Casimir inequalities for a spin-(½, ½, 1, ½) Heisenberg strip with four sites, one triangle and one pentagon per cell

Each cell n ∈ ℤ has spins aₙ, bₙ, cₙ and dₙ of lengths ½, ½, 1 and ½ (ħ = 1), and

H = Σₙ [−aₙ·bₙ − aₙ·cₙ + 2 (aₙ·dₙ + bₙ·aₙ₊₁ + cₙ·dₙ + dₙ·bₙ₊₁)].

Bound the ground-state energy per cell, e, in exact rationals by adding angular momenta.

Bounds and percentage ranges are rounded outwards (lower ends down, upper ends up), but a fraction's decimal after ≈ is rounded to the nearest. The gap and percentages come from the printed bounds.

Averaged over n, let x = ⟨aₙ·bₙ⟩, y = ⟨aₙ·cₙ⟩, z = ⟨aₙ·dₙ⟩, u = ⟨bₙ·aₙ₊₁⟩, v = ⟨cₙ·dₙ⟩ and w = ⟨dₙ·bₙ₊₁⟩, so that e = −x − y + 2z + 2u + 2v + 2w. A block here is two groups of spins, with one coupling inside each and one between them. The pairs in a group of total length A add up to [A(A + 1) − Σs(s + 1)]/2, and groups of lengths A ≥ B have a scalar product in [−B(A + 1), AB]. A block's lowest level is a linear inequality on the means, and a linear program combines these.

Single bonds give x ≤ 1/4, y ≤ 1/2, z ≥ −3/4, u ≥ −3/4, v ≥ −1 and w ≥ −3/4, so e ≥ −1/4 − 1/2 − 3/2 − 3/2 − 2 − 3/2 = −29/4 = −7.25.

Blocks of three spins:
- d₁·(a₁ + c₁) ≥ −½×(3/2 + 1), so z + v ≥ −5/4 (the last optimum had −7/4).
- b₂·(d₁ + a₃) ≥ −½×(1 + 1), so u + w ≥ −1 (was −3/2).
Then e = −x − y + 2(z + v) + 2(u + w) ≥ −1/4 − 1/2 − 5/2 − 2 = −21/4 = −5.25. An optimal point is x = 1/4, y = 1/2, z = −1/4, u = −3/4, v = −1, w = −1/4. Such blocks of four, five or six gain nothing in x, y, z, u, v and w alone.

Bring in the uncoupled p = ⟨cₙ·bₙ₊₁⟩, q = ⟨aₙ·aₙ₊₁⟩ and r = ⟨aₙ·bₙ₊₁⟩, which must cancel in the end:
- With b₁ + a₂ of length 0 or 1, −2 a₁·(b₁ + a₂) + b₁·a₂ is at least 0 − 3/4 = −3/4 or −1 + 1/4 = −3/4, so −2x + u − 2q ≥ −3/4.
- With a₁ + a₂ of length 0 or 1, −2 b₂·(a₁ + a₂) + a₁·a₂ is at least 0 − 3/4 = −3/4 or −1 + 1/4 = −3/4, so −2x + q − 2r ≥ −3/4.
- With a₁ + c₁ + b₂ of length 0, 1 or 2, 4 d₁·(a₁ + c₁ + b₂) + a₁·c₁ + a₁·b₂ + c₁·b₂ is at least 0 − 7/4 = −7/4, −4 − 3/4 = −19/4 or −6 + 5/4 = −19/4, so y + 4z + 4v + 4w + p + r ≥ −19/4.
- With a₁ + b₂ of length 0 or 1, −c₁·(a₁ + b₂) + a₁·b₂ is at least 0 − 3/4 = −3/4 or −1 + 1/4 = −3/4, so −y − p + r ≥ −3/4.
- a₂·(b₁ + d₂) ≥ −½×(1 + 1), so z + u ≥ −1.
- With c₁ + b₂ of length ½ or 3/2, 3 d₁·(c₁ + b₂) + c₁·b₂ is at least −9/4 − 1 = −13/4 or −15/4 + 1/2 = −13/4, so 3v + 3w + p ≥ −13/4.
Then e = (1/6)(−2x + u − 2q) + (1/3)(−2x + q − 2r) − (5/12)y + (1/24)(y + 4z + 4v + 4w + p + r) + (5/8)(−y − p + r) + (7/4)(z + u) + (1/12)(z + v) + (1/12)(u + w) + (7/12)(3v + 3w + p) ≥ −1/8 − 1/4 − 5/24 − 19/96 − 15/32 − 7/4 − 5/48 − 1/12 − 91/48 = −61/12 ≈ −5.0833. An optimal point is x = 1/12, y = 1/2, z = −1/4, u = −3/4, v = −1, w = −1/4, p = 1/2, q = −1/12, r = 1/4.

All two-group blocks of up to six among seven consecutive spins (ordered a₁, b₁, c₁, d₁, a₂, …), with 24 unknowns, give e ≥ −283/56 ≈ −5.0536 from 10 inequalities, a separate certificate that is not printed. The uncoupled p, q and r were picked with hindsight, by trying subsets of the means in this program's certificate.

From above, take products of blocks in which two groups at full length are coupled to their least total spin. The projection theorem gives the moments, and a bond between blocks has their product. Periods of 1 and 2 cells were searched.
- Single spins, repeated every cell: point a₁, b₁, c₁ up and d₁ down. Then x = 1/4, y = 1/2, z = −1/4, u = 1/4, v = −1/2 and w = −1/4, so e ≤ −9/4 = −2.25.
- Pairs, repeated every cell: couple b₁ with a₂ to a singlet, so that ⟨b₁·a₂⟩ = −3/4; couple c₁ with d₁ to total spin ½, pointing up, so that ⟨c₁·d₁⟩ = −1, ⟨cᶻ₁⟩ = 2/3 and ⟨dᶻ₁⟩ = −1/6. Then x = 0, y = 0, z = 0, u = −3/4, v = −1 and w = 0, so e ≤ −7/2 = −3.5.
- Up to five spins, repeated every two cells: couple a₂ + c₂ (spin 3/2) with b₁ + d₂ (spin 1) to total spin ½, pointing down, so that, for example, ⟨b₁·a₂⟩ = −5/12, ⟨b₁·c₂⟩ = −5/6, ⟨aᶻ₂⟩ = −5/18, ⟨cᶻ₂⟩ = −5/9 and ⟨bᶻ₁⟩ = 1/6; likewise a₃ + c₃ with b₂ + d₃, pointing up. Then x = 5/108, y = 1/2, z = −5/12, u = −5/12, v = −5/6 and w = 1/36, so e ≤ −413/108 ≈ −3.8241.

Numerically, locally translation-invariant density matrices on 10 spins certify e ≥ −4.480 (1 s for the best cluster tried), and a matrix-product state of bond dimension 32 certifies e ≤ −4.367 (3 s). The gap between the rational bounds −283/56 (from all two-group blocks) and −413/108 is 1.23, about 28% of |e| ≈ 4.367. By the numerical bounds, the rational lower bound's own error is 46 to 56% of that gap.

The matrix-product state has x = 0.0565, y = 0.4258, z = −0.2949, u = −0.5456, v = −0.8552, w = −0.2469, p = 0.3474, q = −0.0387 and r = 0.1196 (uncertified). Its excess over −61/12 is the sum of each inequality's slack times its multiplier:

inequality | slack | multiplier | product
−2x + u − 2q ≥ −3/4 | 0.1688 | 1/6 | 0.0281
−2x + q − 2r ≥ −3/4 | 0.3591 | 1/3 | 0.1197
y ≤ 1/2 | 0.0742 | 5/12 | 0.0309
y + 4z + 4v + 4w + p + r ≥ −19/4 | 0.0548 | 1/24 | 0.0023
−y − p + r ≥ −3/4 | 0.0964 | 5/8 | 0.0603
z + u ≥ −1 | 0.1595 | 7/4 | 0.2791
z + v ≥ −5/4 | 0.0999 | 1/12 | 0.0083
u + w ≥ −1 | 0.2075 | 1/12 | 0.0173
3v + 3w + p ≥ −13/4 | 0.2911 | 7/12 | 0.1698

These products, from the rounded means, add up to 0.7158.